Four polarized electrons on a sphere around a monopole

Four polarized electrons move on a continuous sphere of radius R = 1 bohr, pierced evenly by six flux quanta (all Landau levels, no Zeeman term). In units of R and ħ²/mR², and with kinetic momenta π, H = Σ½πᵢ² + ΣV over six pairs, with V = 1/r along the chord r. E is the lowest level with L = 4.

Bounds are rounded outwards (lower ones down, upper ones up). Gaps come from the printed numbers.

Shells l = 3, 4, 5, 6, … have energies 1.5, 5.5, 10.5, 16.5, … This symmetry first occurs in the configuration (3)⁴, and has 1, 5, 10, 4, 7, 19, 4, … multiplets at kinetic energies 6, 10, 14, 15, 18, 19, 21, … So r ≤ 2 gives E ≥ 6 + 6 × 0.5 = 9.

In Legendre polynomials 1/r = ΣPₖ and r = 4/3 − (4/5)P₁ − (4/21)P₂ − (4/45)P₃ − (4/77)P₄ − … By exchange symmetry and angular momentum J, that state and the first of some other symmetries have these numbers of pairs.
pair | J | ⟨1/r⟩ = ⟨P₀⟩ + ⟨P₁⟩ + … | ⟨r⟩ | L = 4 | L = 3 | L = 2 | L = 6
(3)², antisymmetric | 1 | 1 − 11/16 + 5/16 − 1/12 + 1/132 + … = 315/572 | 119/65 | 17/14 | 9/14 | 12/7 | 3/7
(3)², antisymmetric | 3 | 1 − 3/8 − 5/72 + 1/12 − 1/132 + … = 1615/2574 | 1.6397 | 5/3 | 3 | 5/3 | 5/3
(3)², antisymmetric | 5 | 1 + 3/16 − 25/144 − 1/12 − 17/1452 + … ≈ 0.91833 | 1.2244 | 131/42 | 33/14 | 55/21 | 82/21
For L = 4, first order is 6 + 1 × (0.6687 + 1.0457 + 2.8643), so E ≤ 10.579. Bazley's V ≥ Π(ΠV⁻¹Π)⁻¹Π, with Π projecting on this configuration, puts 1/⟨r⟩ for ⟨1/r⟩, giving 6 + 1 × (0.6633 + 1.0164 + 2.5474) ≈ 10.227, but the untouched levels start at 10, so only that much is proved.

Projecting V + c on all products under a kinetic cut leaves the others above cut − 6c. For example 1/(V + 3.9) ≈ 0.209 − 0.0314P₁ − 0.0230P₂ − 0.0178P₃ − … Against Rayleigh–Ritz there, relative to the Coulomb shift 4.53:
cut | multiplets | c | lower | upper | gap | time
14 | 6 | 0.5 | 10.435 | 10.544 | 2.4% | 30 ms
18 | 20 | 1.2 | 10.491 | 10.531 | 0.88% | 70 ms
23 | 52 | 2 | 10.507 | 10.528 | 0.46% | 0.19 s
28 | 110 | 2.9 | 10.514 | 10.526 | 0.26% | 0.37 s
34 | 224 | 3.9 | 10.5178 | 10.5251 | 0.16% | 1.8 s
At the last cut c = 0 would give 10.5072. Altogether 10.5178 ≤ E ≤ 10.5251. In the trial state's main configurations, the projected (and trial) state has weight 0.990 (0.990) in (3)⁴, 0.008 (0.008) in (3)³(4) and 0.001 (0.001) in (3)²(4)², and its pairs average P₁ ≈ −0.165 (−0.165), P₂ ≈ −0.057 (−0.057) and P₃ ≈ −0.030 (−0.030).

The same method encloses those other symmetries' lowest levels.
symmetry | first in | first order | lowest level | against E
L = 3 | (3)⁴ | 6 + 1 × (0.3540 + 1.8823 + 2.1646) ≈ 10.401 | [10.3520, 10.3608] | 0.1570 to 0.1731 below
L = 2 | (3)⁴ | 6 + 1 × (0.9441 + 1.0457 + 2.4052) ≈ 10.395 | [10.356, 10.367] | 0.1508 to 0.1691 below
L = 6 | (3)⁴ | 6 + 1 × (0.2360 + 1.0457 + 3.5859) ≈ 10.868 | [10.776, 10.791] | 0.2509 to 0.2732 above